Consistent marginals for the spin-1 XX J₁–J₂ chain with a field along x and biquadratic exchange

Each site n ∈ ℤ has a spin Sₙ of length 1 (ħ = 1), and

H = Σₙ [SˣₙSˣₙ₊₁ + SʸₙSʸₙ₊₁ + 0.75 (SˣₙSˣₙ₊₂ + SʸₙSʸₙ₊₂) − Sˣₙ + (Sₙ·Sₙ₊₁)²].

Bound the ground-state energy per site, e, by requiring a cluster's density matrix to look translation invariant.

Gaps and percentages come from the printed, rounded numbers, unless stated otherwise.

On S₁S₂S₃, sharing each term equally among its copies gives

K = (1/2) [Sˣ₁Sˣ₂ + Sʸ₁Sʸ₂ + Sˣ₂Sˣ₃ + Sʸ₂Sʸ₃ + (S₁·S₂)² + (S₂·S₃)²] + (3/4) (Sˣ₁Sˣ₃ + Sʸ₁Sʸ₃) − (1/3) (Sˣ₁ + Sˣ₂ + Sˣ₃),

whose translates add up to H. The lowest of the 27 levels of K is −0.2948. So e ≥ −0.295 (bounds are verified and rounded outwards). Averaged over translations, the true state has the same reduced density matrix (marginal) on S₁S₂ and S₂S₃, and minimizing ⟨K⟩ under that condition raises the bound to −0.179. To see what matters, each row below requires one more operator to have the same mean on all its copies in the cluster. Each was picked for its gain and simplicity, from up to 13 tried at that step. Any last rows that gained almost nothing are left out.

operator | copies' means in the previous optimal density matrix | e ≥ | part of the full gain so far | lost if only this row is dropped (from unrounded values)
Sˣₙ | 0.09, 0.75, 0.09 | −0.208 | 75% | 11%
(Sᶻₙ)² | 0.55, 0.73, 0.55 | −0.195 | 86% | 12%
(Sˣₙ)² | 0.69, 0.81, 0.69 | −0.190 | 91% | 4%
Sˣₙ(Sᶻₙ₊₁)² | 0.045, 0.066 | −0.190 | 91% | 0.9%
(Sˣₙ)²Sˣₙ₊₁ | 0.093, 0.121 | −0.189 | 91% | 0.6%

The multipliers of these conditions add terms that cancel between translates. Rounded, they give the certificate

K′ = 0.5 (Sˣ₁Sˣ₂ + Sʸ₁Sʸ₂) + 0.5 (Sˣ₂Sˣ₃ + Sʸ₂Sʸ₃) + 0.75 (Sˣ₁Sˣ₃ + Sʸ₁Sʸ₃) − 0.35 Sˣ₁ − 0.22 Sˣ₂ − 0.43 Sˣ₃ + 0.5 (S₁·S₂)² + 0.5 (S₂·S₃)² − 0.08 (Sᶻ₁)² + 0.17 (Sᶻ₂)² − 0.09 (Sᶻ₃)² − 0.04 (Sˣ₁)² + 0.08 (Sˣ₂)² − 0.04 (Sˣ₃)² − 0.08 Sˣ₁(Sᶻ₂)² + 0.08 Sˣ₂(Sᶻ₃)² − 0.05 (Sˣ₁)²Sˣ₂ + 0.05 (Sˣ₂)²Sˣ₃.

The lowest of the 27 levels of K′ is −0.1912. So e ≥ −0.192. The last row's −0.189 uses the multipliers before rounding, and the full −0.179 uses all the conditions, in separate certificates.

Matrix-product states of bond dimension χ give e ≤ 0.353 (χ = 2), 0.253 (χ = 4), 0.230 (χ = 8), 0.215 (χ = 16) and 0.19701 (χ = 32). The best product state found has 0.34936, so the correlation energy is about 0.15235. The table's three lower bounds impose no condition, equal means for the terms of H, and equal marginals. The gap from the third to 0.19701 is given relative to the correlation energy.

cluster | states | no condition | terms of H | marginals | gap | time
S₁S₂S₃ | 27 | −0.295 | −0.208 | −0.179 | 247% | 0.3 s
S₁…S₄ | 81 | −0.118 | −0.027 | 0.037 | 105% | 0.1 s

Hence 0.037 ≤ e ≤ 0.19701. The lower bound comes from the marginals on S₁…S₄, by a separate certificate that is not printed. On S₁…S₄, operators outside H close 29% of the gap left at −0.027.

uncertified mean | optimum on 3 spins | on 4 | trial state
SˣₙSˣₙ₊₁ + SʸₙSʸₙ₊₁ | −0.522 | −0.115 | −0.261
SˣₙSˣₙ₊₂ + SʸₙSʸₙ₊₂ | −0.771 | −1.146 | −0.699
Sˣₙ | 0.094 | 0.012 | 0.129
(Sₙ·Sₙ₊₁)² | 1.015 | 1.024 | 1.111
(Sᶻₙ)² | 0.635 | 0.574 | 0.611
(Sˣₙ)² | 0.726 | 0.693 | 0.710
Sˣₙ(Sᶻₙ₊₁)² | 0.043 | 0.012 | 0.071
(Sˣₙ)²Sˣₙ₊₁ | 0.094 | 0.004 | 0.099

The optimum has entropy 0.87 bits on S₁S₂S₃ but 2.06 on S₁S₂, a drop that no translation-invariant state can have. On S₁…S₄ the drop is 1.6 bits.

With coefficient g on O = (Sₙ·Sₙ₊₁)², equal marginals within S₁…S₄ and freshly optimized trial states with χ ≤ 16 give:

g | e ≥ | e ≤ | product state | gap | ⟨O⟩ at the optimum | in the trial state
0.25 | −0.794 | −0.692 | −0.640 | 196% | 1.281 | 1.369
0.5 | −0.493 | −0.366 | −0.295 | 179% | 1.137 | 1.250
1 | 0.037 | 0.215 | 0.34936 | 132% | 1.024 | 1.081
1.5 | 0.545 | 0.744 | 0.936 | 104% | 1.012 | 1.042
2 | 1.050 | 1.260 | 1.475 | 98% | 1.007 | 1.026